Is there a complete gap above band 6 of a hexagonal lattice with plane group p6mm?

An atom in the infinite continuum has H = −∇² + V with

V = −[cos x + cos y + cos(x − y)] − 0.3 [cos(3x − 2y) + cos(3x − y) + cos(2x − 3y) + cos(2x + y) + cos(x − 3y) + cos(x + 2y)].

The coordinates are the phases bᵢ·r of the cell's reciprocal basis, so ∇² = ∂x² + ∂x∂y + ∂y², with energies in units of ħ²b₁²/2m. Reciprocal vectors G = (h, j) have integer entries, and |G|² = h² + hj + j². Bound Δ = min E₇(k) − max E₆(k), over the whole Brillouin zone of the primitive cell.

Bounds are rounded outwards (lower ones down, upper ones up), and squared distances are rounded up. Percentages and bounds on Δ come from the printed numbers, unless marked “before rounding” or “by slope”.

Term by term, V ≥ v = −(1×3 + 0.3×6) = −4.8. Treated as separate oscillators (uncertified), the wells give no gap above band 6, to the digits shown.

well at (in units of π) | per primitive cell | V | curvatures κ | quanta √(2κ) | lowest level
(0, 0) | 1 | −4.80 | 7.80, 7.80 | 3.95, 3.95 | −0.85
(0.37, 0.73) | 6 | −0.85 | 2.47, 2.63 | 2.22, 2.29 | 1.41

Symmetry and time reversal leave 1/12 of the zone, a triangle with corners Γ = (0, 0), M = (1/2, 0) and K = (1/3, 1/3), where |k|² ≤ 1/3. Plane waves up to a cutoff give upper bounds. On the rest H(k) ≥ d(G) = (|G| − |k|max)² − 4.8. If every d exceeds 2, subtracting Σ V|G⟩⟨G|V/(d − 2) over them (Schur) gives a lower matrix, whose levels below 2 are lower bounds at every k. Where a coarse search puts the edges, the two matrices give:

G² up to | waves | least d | E₆ at M | E₇ at M
3 | 13 | (√4 − 0.577)² − 4.8 ≈ −2.8 | ≤ 1.526, no lower bound | ≤ 2.117, no lower bound
4 | 19 | (√7 − 0.577)² − 4.8 ≈ −0.5 | ≤ 1.490, no lower bound | ≤ 1.875, no lower bound
13 | 55 | (√16 − 0.577)² − 4.8 ≈ 6.9 | [1.4359, 1.4431] | [1.625, 1.644]
27 | 97 | (√28 − 0.577)² − 4.8 ≈ 17.4 | [1.439602, 1.439657] | [1.63377, 1.63423]
49 | 187 | (√52 − 0.577)² − 4.8 ≈ 39.2 | [1.439618, 1.439619] | [1.633895, 1.633896]

With 187 waves, the symmetry points and corners show that Δ ≤ 1.634 − 1.439 = 0.195:

k | levels for V = 0 | lower bands, roughly | E₆ | E₇
Γ | 0, 1 (×6) | −1.71, 0.23, 0.23, 0.63, 1.19 | [1.191, 1.192] | [1.710, 1.711]
M | 1/4 (×2), 3/4 (×2), 7/4 (×4) | −1.71, 0.12, 0.20, 0.83, 1.22 | [1.439, 1.440] | [1.633, 1.634]
K | 1/3 (×3), 4/3 (×3), 7/3 (×6) | −1.71, 0.15, 0.15, 0.93, 1.23 | [1.231, 1.232] | [1.923, 1.924]

In between, use that H(k) − |k|² is affine in k. Cut the domain into six cells and freeze the six lowest states of each centre. Their top Ritz value is at least E₆ and convex in k, so the corners prove E₆ ≤ 1.497:

corners | top Ritz value there
Γ, (1/4, 0), (1/6, 1/6) | 1.269, 1.305, 1.348
(1/6, 1/6), (1/3, 1/12), K | 1.428, 1.415, 1.372
(1/4, 0), (1/3, 1/12), (1/6, 1/6) | 1.310, 1.403, 1.338
(1/4, 0), (3/8, 0), (1/3, 1/12) | 1.306, 1.392, 1.401
(1/3, 1/12), M, K | 1.452, 1.497, 1.294
(3/8, 0), M, (1/3, 1/12) | 1.397, 1.476, 1.394

For E₇, cut the domain afresh, and in each cell add to the lower matrix a large multiple of the projector on the centre's six lowest states. That has rank six, so the least eigenvalue μ is still at most E₇. For any point c, μ − |k − c|² is concave in k, so its least value at the corners bounds the whole cell. With rounded entries this gives E₇ ≥ 1.585:

corners | μ there | c | squared distance to c | least difference
Γ, (1/4, 0), (1/6, 1/6) | 1.634, 1.894, 1.862 | Γ | 0, 0.063, 0.084 | 1.634
(1/6, 1/6), (1/3, 1/12), K | 1.767, 1.715, 1.761 | (0.33, 0.12) | 0.022, 0.002, 0.047 | 1.713
(1/4, 0), (1/3, 1/12), (1/6, 1/6) | 1.893, 1.720, 1.884 | (1/3, 1/12) | 0.021, 0, 0.021 | 1.720
(1/4, 0), (3/8, 0), (1/3, 1/12) | 1.903, 1.732, 1.723 | (1/3, 1/12) | 0.021, 0.006, 0 | 1.723
(1/3, 1/12), M, K | 1.664, 1.585, 1.854 | M | 0.021, 0, 0.084 | 1.585
(3/8, 0), M, (1/3, 1/12) | 1.726, 1.593, 1.733 | M | 0.016, 0, 0.021 | 1.593

Conversely, E₆ ≥ 1.43961843 at M and E₇ ≤ 1.63389563 there too, so Δ ≤ 0.19427720. The slack is the distance to that, as a share of its size. Now bisect the worst cell repeatedly, each half keeping its parent's bound if that is better. Here the corner values and distances aren't rounded. For comparison, the last column uses only that √(E + 4.8) has slope at most 1 in k, with at least as many cells.

cells | max E₆ ≤ | min E₇ ≥ | Δ ≥ | slack | time | Δ ≥, by slope
1 + 1 | 1.618 | 1.443 | −0.175 | 190% | 28 ms | −3.076
6 + 6 | 1.497 | 1.585 | 0.088 | 55% | 0.2 s | −1.285
24 + 24 | 1.44017 | 1.63368 | 0.19351 | 0.39% | 0.8 s | −0.385
100 + 100 | 1.43961849 | 1.63389510 | 0.19427661 | 0.00030% | 3.5 s | 0.001

So 0.19427661 ≤ Δ ≤ 0.19427720, and the gap is complete. Before rounding, the cutoff's uncertainty in the two levels behind the upper bound makes up nearly all of this interval. Discarding the cells whose bounds rule them out puts the maximum within 0.00029 of M and the minimum within 0.00057 of M, up to symmetry.

The same proof at other depths gives:

V scaled by | max E₆ | min E₇ | Δ
0.25 | [1.701, 1.702] | [1.234, 1.235] | [−0.468, −0.466]
0.5 | [1.631, 1.633] | [1.434, 1.435] | [−0.199, −0.196]
0.75 | [1.544, 1.545] | [1.594, 1.595] | [0.049, 0.051]
1 | [1.43961843, 1.43961849] | [1.63389510, 1.63389563] | [0.19427661, 0.19427720]

The gap opens between 0.5 and 0.75 times this depth.